Three bosons on a ring with a lattice of four wells

Three bosons (ħ = m = 1) move in the continuum on a ring of circumference 8, with −4 ≤ x ≤ 4, in the potential v(x) = −0.5 cos(πx). They have the softened dipolar repulsion w(r) = 0.5/(r² + 0.5625)^(3/2) along the chord r = (8/π)|sin(πΔx/8)|. E is the lowest level without flux. What does a flux Φ of half a quantum do?

Bounds, including those on w and one-particle levels, are rounded outwards (lower ones down, upper ones up). Gaps come from the printed numbers.

The lowest one-particle levels are:
Φ | orbital | free wavenumber | energy to first order in v | certified at least
0 | 1 | 0 | 0 + 0 | −0.026
0 | 2, 3 | ±(1/4)π | 0.308 + 0 ± 0 | 0.274, 0.274
0 | 4, 5 | ±(1/2)π | 1.234 + 0 ± 0.250 | 0.977, 1.477
½ | 1, 2 | ±(1/8)π | 0.077 + 0 ± 0 | 0.050, 0.050
Dropping w gives E ≥ −3 × 0.026 = −0.078, and w ≥ w(8/π) ≥ 0.026 for each of three pairs raises that to 0.

A preliminary trial state gives E ≤ 0.44. Bazley's inequality w ≥ P[P(w + c)⁻¹P]⁻¹P − c holds for any projection P and shift c > 0. If P keeps the orbital products with energy under the cutoff 0.44 + 3c, all others stay at or above 0.44, and a finite matrix gives the bound. Projected singly, the pairs in the orbitals (1,1,1), even or odd under exchange, would trade means for harmonic means:
pair | number | ⟨w⟩ | 1/⟨1/(w + 0.02)⟩ − 0.02
(1,1) even | 3 | 0.233 | 0.069
First order is about −0.078 + 3 × 0.233 ≈ 0.621. The cutoff 0.5 keeps three states and gives 0.132.

Rayleigh–Ritz gives upper bounds, and gaps are relative to w's effect, 0.512.
c | cutoff | states | lower | upper | gap | time
0.02 | 0.5 | 3 | 0.13 | 0.63 | 98% | 50 ms
0.15 | 0.89 | 10 | 0.34 | 0.48 | 27% | 50 ms
0.7 | 2.54 | 26 | 0.413 | 0.443 | 5.9% | 60 ms
1.5 | 4.94 | 63 | 0.4280 | 0.4362 | 1.6% | 70 ms
3 | 9.44 | 154 | 0.4327 | 0.4343 | 0.31% | 80 ms
7 | 21.44 | 484 | 0.433777 | 0.433860 | 0.016% | 0.22 s
15 | 45.44 | 1421 | 0.4338342 | 0.4338364 | 0.00043% | 1.9 s
So 0.4338342 ≤ E ≤ 0.4338364.

The same method encloses the other state.
state | bound without w | main orbitals and weight | lower | upper | minus E
lowest level at Φ = ½ | 0.150 | degenerate | 0.6574037 | 0.6574059 | [0.2235673, 0.2235717]
The flux raises the ground state by between 0.2235673 and 0.2235717.

Other repulsions give:
w | ground state at Φ = 0 | at Φ = ½ | shift
0.05/(r² + 0.5625)^(3/2) | [−0.00900, −0.00899] | [0.21733, 0.21734] | [0.22632, 0.22634]
0.125/(r² + 0.5625)^(3/2) | [0.08119, 0.08122] | [0.30732, 0.30735] | [0.22610, 0.22616]
0.25/(r² + 0.5625)^(3/2) | [0.21313, 0.21318] | [0.43862, 0.43868] | [0.22544, 0.22555]
0.75/(r² + 0.5625)^(3/2) | [0.61805, 0.61815] | [0.83960, 0.83969] | [0.22145, 0.22164]